Which solvable potential comes closest to the Cornell potential for charmonium?

In the continuum in three dimensions, H = −0.625∇² + V(r), in GeV and GeV⁻¹, for two quarks of mass 1.6, with V(r) = −0.25/r + 0.2r. With n radial nodes, bound the levels (n = 0, ℓ = 0), (n = 0, ℓ = 1), (n = 1, ℓ = 1) and (n = 2, ℓ = 0) by pointwise comparison with solvable potentials. Errors, in brackets, are relative to the kinetic energy.

Bounds are rounded outwards (lower ones down, upper ones up). Errors and the gap come from the printed numbers.

Let U be V plus the centrifugal term. If U − W ≥ c everywhere, min–max puts each level above c plus W's level, and U − W ≤ c puts it below. Each c is proved in interval arithmetic, for rounded parameters. Only some of the forms tried are listed. On each side the last is the best, leaving aside any that barely improves on a simpler one. Errors are measured from the middle of the node count's interval.

For n = 0, ℓ = 0, U = −0.25/r + 0.2r, and a validated node count gives 0.5308 < E < 0.5309, with a kinetic energy near 0.286.
- The Coulomb form, W = 0.625[s(s − 1)/r² − b/r], has the level 0.625[−b²/(2n + 2s)²]. With s = 1 and b = 1.24: W = −0.775/r and U − W ≥ 0.648, tightest at r ≈ 1.6. Adding 0.625[−(1.24/2)²] ≈ −0.2403 gives E ≥ 0.407 (43%).
- The Pöschl–Teller form, W = 0.625[α²s(s − 1)/sinh²(αr) − α²b(b + 1) sech²(αr)], has the level 0.625[−α²(b − s − 2n)²] if b > s + 2n. With α = 0.37, s = 0.82 and b = 2.87: W = −0.012629025/sinh²(0.37r) − 0.95033413125 sech²(0.37r) and U − W ≥ 0.8562, tightest at r ≈ 0.69 and 2.7. Adding 0.625[−(0.37·2.05)²] ≈ −0.3596 gives E ≥ 0.496 (12%).
- From below, the search found no gain from moving s away from 1 in the Coulomb form.
- The oscillator form, W = 0.625[s(s − 1)/r² + b²r²], has the level 0.625[b(4n + 2s + 1)]. With s = 1 and b = 0.3: W = 0.05625r² and U − W ≤ 0.0542, tightest at r ≈ 2.2. Adding 0.625[0.3·3] ≈ 0.5625 gives E ≤ 0.617 (30%).
- The trigonometric Rosen–Morse form, W = 0.625[s(s − 1)α²/sin²(αr) − bα cot(αr)], has the level 0.625[−b²/(2n + 2s)² + α²(n + s)²] inside a wall at π/α. With α = 0.55, s = 1.23 and b = 1.2: W = 0.05348578125/sin²(0.55r) − 0.4125 cot(0.55r) and U − W ≤ 0.4304, tightest at r ≈ 0.86 and 2.9. Adding 0.625[0.6765² − (1.2/2.46)²] ≈ 0.1373 gives E ≤ 0.568 (13%).
- From above, the search found no gain from moving s away from 1 in the oscillator form.
The gap is 25%. This is how far the two best curves lie from U:
r | 0.49 | 1.1 | 1.9 | 3 | 4.3
probability inside r | 2% | 16% | 49% | 84% | 98%
Pöschl–Teller, below | 0.0314 | 0.0175 | 0.0150 | 0.0033 | 0.0934
trigonometric Rosen–Morse, above | 0.1037 | 0.0065 | 0.0141 | 0.0003 | 0.1573

For n = 0, ℓ = 1, U = −0.25/r + 0.2r + 1.25/r², and a validated node count gives 0.89296 < E < 0.89297, with a kinetic energy near 0.359.
- Coulomb, with s = 2 and b = 2.9: W = 1.25/r² − 1.8125/r and U − W ≥ 1.118, tightest at r ≈ 2.8. Adding 0.625[−(2.9/4)²] ≈ −0.3285 gives E ≥ 0.789 (29%).
- Pöschl–Teller, with α = 0.19, s = 1.8 and b = 7.45: W = 0.03249/sinh²(0.19r) − 1.42036578125 sech²(0.19r) and U − W ≥ 1.60567, tightest at r ≈ 1.8 and 4.0. Adding 0.625[−(0.19·5.65)²] ≈ −0.72025 gives E ≥ 0.8854 (2.1%).
- Oscillator, with s = 2 and b = 0.232: W = 1.25/r² + 0.03364r² and U − W ≤ 0.218, tightest at r ≈ 3.3. Adding 0.625[0.232·5] ≈ 0.7250 gives E ≤ 0.943 (14%).
- Trigonometric Rosen–Morse, with α = 0.33, s = 2.52 and b = 3.02: W = 0.2607066/sin²(0.33r) − 0.622875 cot(0.33r) and U − W ≤ 0.698, tightest at r ≈ 1.9 and 4.2. Adding 0.625[0.8316² − (3.02/5.04)²] ≈ 0.2078 gives E ≤ 0.906 (3.6%).

For n = 1, ℓ = 1, U = −0.25/r + 0.2r + 1.25/r², and a validated node count gives 1.3567 < E < 1.3568, with a kinetic energy near 0.501.
- Coulomb, with s = 2 and b = 4.8: W = 1.25/r² − 3/r and U − W ≥ 1.4832, tightest at r ≈ 3.7. Adding 0.625[−(4.8/6)²] ≈ −0.4000 gives E ≥ 1.083 (55%).
- Pöschl–Teller, with α = 0.15, s = 1.8 and b = 11.1: W = 0.02025/sinh²(0.15r) − 1.888734375 sech²(0.15r) and U − W ≥ 2.0911, tightest at r ≈ 1.6 and 5.7. Adding 0.625[−(0.15·7.3)²] ≈ −0.7494 gives E ≥ 1.341 (3.1%).
- Oscillator, with s = 2 and b = 0.185: W = 1.25/r² + 0.021390625r² and U − W ≤ 0.4154, tightest at r ≈ 4.9. Adding 0.625[0.185·9] ≈ 1.04063 gives E ≤ 1.457 (20%).
- Trigonometric Rosen–Morse, with α = 0.27, s = 2.71 and b = 4.09: W = 0.21114118125/sin²(0.27r) − 0.6901875 cot(0.27r) and U − W ≤ 0.9476, tightest at r ≈ 1.7 and 6.1. Adding 0.625[1.0017² − (4.09/7.42)²] ≈ 0.4372 gives E ≤ 1.385 (5.6%).

For n = 2, ℓ = 0, U = −0.25/r + 0.2r, and a validated node count gives 1.5318 < E < 1.5319, with a kinetic energy near 0.567.
- Pöschl–Teller, with α = 0.16, s = 0.79 and b = 11.1: W = −0.0026544/sinh²(0.16r) − 2.14896 sech²(0.16r) and U − W ≥ 2.1113, tightest at r ≈ 0.67 and 6.7. Adding 0.625[−(0.16·6.31)²] ≈ −0.6371 gives E ≥ 1.474 (10%).
- Oscillator, with s = 1 and b = 0.171: W = 0.018275625r² and U − W ≤ 0.5024, tightest at r ≈ 5.7. Adding 0.625[0.171·11] ≈ 1.17563 gives E ≤ 1.679 (26%).
- Trigonometric Rosen–Morse, with α = 0.29, s = 1.72 and b = 3.05: W = 0.0650934/sin²(0.29r) − 0.5528125 cot(0.29r) and U − W ≤ 1.012, tightest at r ≈ 1.0 and 6.8. Adding 0.625[1.0788² − (3.05/7.44)²] ≈ 0.6223 gives E ≤ 1.635 (18%).

By these comparisons, the step from (n = 1, ℓ = 1) up to (n = 2, ℓ = 0) is between 0.08 and 0.30, which proves their order.